Pairing of 48 active electrons in shells on a sphere's surface: quasi-spin bounds

Above one frozen level, the model keeps six levels (l=1, l=2, l=3, l=4, l=5, l=6) at ε = 0, 2, 5, 9, 14, 20 (in model units), with room for Ω = 3, 5, 7, 9, 11, 13 time-reversed pairs. All 48 electrons are paired (seniority 0). With p_j pairs in level j, and S₊ = Σ S_j₊ creating a pair in any state,
H = 4 p₂ + 10 p₃ + 18 p₄ + 28 p₅ + 40 p₆ − G S₊S₋, G = 0.6.
Bound the lowest energy E in this sector.

Bounds are rounded outwards (lower ones down, upper ones up), and the terms that go into them to the safe side. Gaps come from the printed numbers, unless stated otherwise.

The levels are quasi-spins 3/2, 5/2, 7/2, 9/2, 11/2, 13/2, with S_j₊S_j₋ = p_j(Ω_j − p_j + 1). The Fermi sea p = (3, 5, 7, 9, 0, 0) gives E ≤ 252 − 0.6·(3·1 + 5·1 + 7·1 + 9·1) = 237.6. The total quasi-spin is ≤ 24, so its Casimir gives S₊S₋ ≤ 24·25 = 600 and E ≥ 252 − 0.6·600 = −108. The state φ that attains 600 fills each level to 1/2, and has energy (1/2)·1080 − 360 ≤ 180.0.

Schur complement. The state φ draws 24 of 48 places without replacement, so its energy variance is (24·24/47)·[33120/48 − (1080/48)²] ≤ 2251.92. Orthogonal to φ the quasi-spin is ≤ 23, so S₊S₋ ≤ 23·24 and H ≥ 252 − 0.6·552 = −79.2. The lower root of (180 − E)(−79.2 − E) = 2251.92 gives E ≥ −87.7.

Pair vibrations (RPA). Close the lowest four levels, with 24 pairs and energy 252. Let b = S_j₋/√Ω_j above and S_j₊/√Ω_j below. Then b†b is at most the number of excitations and [b, b†] ≤ 1, so Bogoliubov's sum of squares for true bosons, if stable, still bounds H from below. Give the bosons the coupling 0.17, and bound the other 0.43 of G by the Casimir. The modes solve
3/z + 5/(z − 4) + 7/(z − 10) + 9/(z − 18) + 11/(28 − z) + 13/(40 − z) = 1/0.17.
At z = 21.77 the left side is at most 0.1379 + 0.2814 + 0.5948 + 2.3873 + 1.7657 + 0.7132 < 1/0.17, so this chemical potential is stable, and the roots below that are ≤ 0.39, 4.78, 11.36 and 21.77. Their shifts from the closed levels give the zero-point energy, so E ≥ 252 − (0.39 − 0) − (4.78 − 4) − (11.36 − 10) − (21.77 − 18) − 0.43·600 ≥ −12.3.

Two-level pieces. Write H as a sum of five pieces, each with one step of the spectrum and a share of G, so that E is at least the sum of their minima. With q pairs above level k, a piece is tridiagonal in q, for two quasi-spins that Perron–Frobenius makes maximal.
k | piece | quasi-spins | q | lowest ≥
1 | 4 q − 0.006 S₊S₋ | 3/2, 45/2 | 21 to 24 | 80.81
2 | 6 q − 0.048 S₊S₋ | 4, 20 | 16 to 24 | 75.04
3 | 8 q − 0.144 S₊S₋ | 15/2, 33/2 | 9 to 24 | 22.67
4 | 10 q − 0.21 S₊S₋ | 12, 12 | 0 to 24 | −36.45
5 | 12 q − 0.192 S₊S₋ | 35/2, 13/2 | 0 to 13 | −71.12
Piece 1 has diagonal (80.832, 84.808, 88.808, 92.832) and off-diagonal −0.006·(√1584, 46, √1584). Shifted by −80.81, its pivots are 0.0220, 1.41, 7.94, 12 > 0.
Summing all five, E ≥ 70.9.

Barta. No off-diagonal element of H is positive, so E is at least the least local energy Hψ/ψ of any ψ > 0. With the amplitude Π x_j^p_j on each placement of the 24 pairs, Hψ/ψ = Σ 2ε_j p_j − G[24 + (Σ p_j/x_j)(Σ (Ω_j − p_j) x_j)]. For x = 1, 1, 0.959, 0.753, 0.484, 0.373, the five lowest of the 18,252 fillings p and the highest are
(0, 0, 0, 0, 11, 13): 828 − 0.6·(24 + 57.58·21.49) ≥ 71.1
(3, 5, 7, 9, 0, 0): 252 − 0.6·(24 + 27.26·10.173) ≥ 71.2
(3, 5, 7, 0, 9, 0): 342 − 0.6·(24 + 33.9·12.594) ≥ 71.4
(3, 5, 5, 0, 11, 0): 378 − 0.6·(24 + 35.942·13.544) ≥ 71.5
(3, 5, 6, 0, 10, 0): 360 − 0.6·(24 + 34.92·13.069) ≥ 71.7
(0, 0, 6, 9, 0, 9): 582 − 0.6·(24 + 42.34·15.775) ≥ 166.8
So E ≥ 71.1.

The projected BCS state (S₁₊ + 0.89 S₂₊ + 0.73 S₃₊ + 0.54 S₄₊ + 0.37 S₅₊ + 0.24 S₆₊)²⁴|0⟩/24! has a squared norm of about 0.335, the t²⁴ coefficient of (1 + t)³ (1 + 0.7921 t)⁵ (1 + 0.5329 t)⁷ (1 + 0.2916 t)⁹ (1 + 0.1369 t)¹¹ (1 + 0.0576 t)¹³. It has ⟨p⟩ ≈ 2.50, 3.99, 5.08, 5.29, 4.36, 2.77 and, from unrounded values, Σ 2ε_j⟨p_j⟩ ≤ 395.0538 and ⟨S₊S₋⟩ ≥ 483.4509, so E ≤ 395.0538 − 0.6·483.4509 ≤ 104.984. Barta's least and greatest local energies Hψ/ψ for a converged ψ > 0 (18,252 components, 0.8 s) give 104.906 ≤ E ≤ 104.907, with ⟨p⟩ ≈ 2.50, 3.98, 5.07, 5.31, 4.33, 2.80. That upper bound is a gain of 132.693 on the sea, of which this projected state misses 0.058%.

The column G = 0.6 gives the gap from each lower bound above to 104.907, as a share of that gain. The other two use their own gains, and retuned, unrounded bounds.
method | G = 0.15 | G = 0.6 | G = 2.4 | time
Casimir | 7388% | 160% | 24% | <1 ms
Schur | 7440% | 145% | 15% | <1 ms
bosons | 11% | 88% | 15% | 0.2 s
two-level pieces | 651% | 26% | 1.1% | 0.3 s
Barta | 1021% | 25% | 1.2% | 0.1 s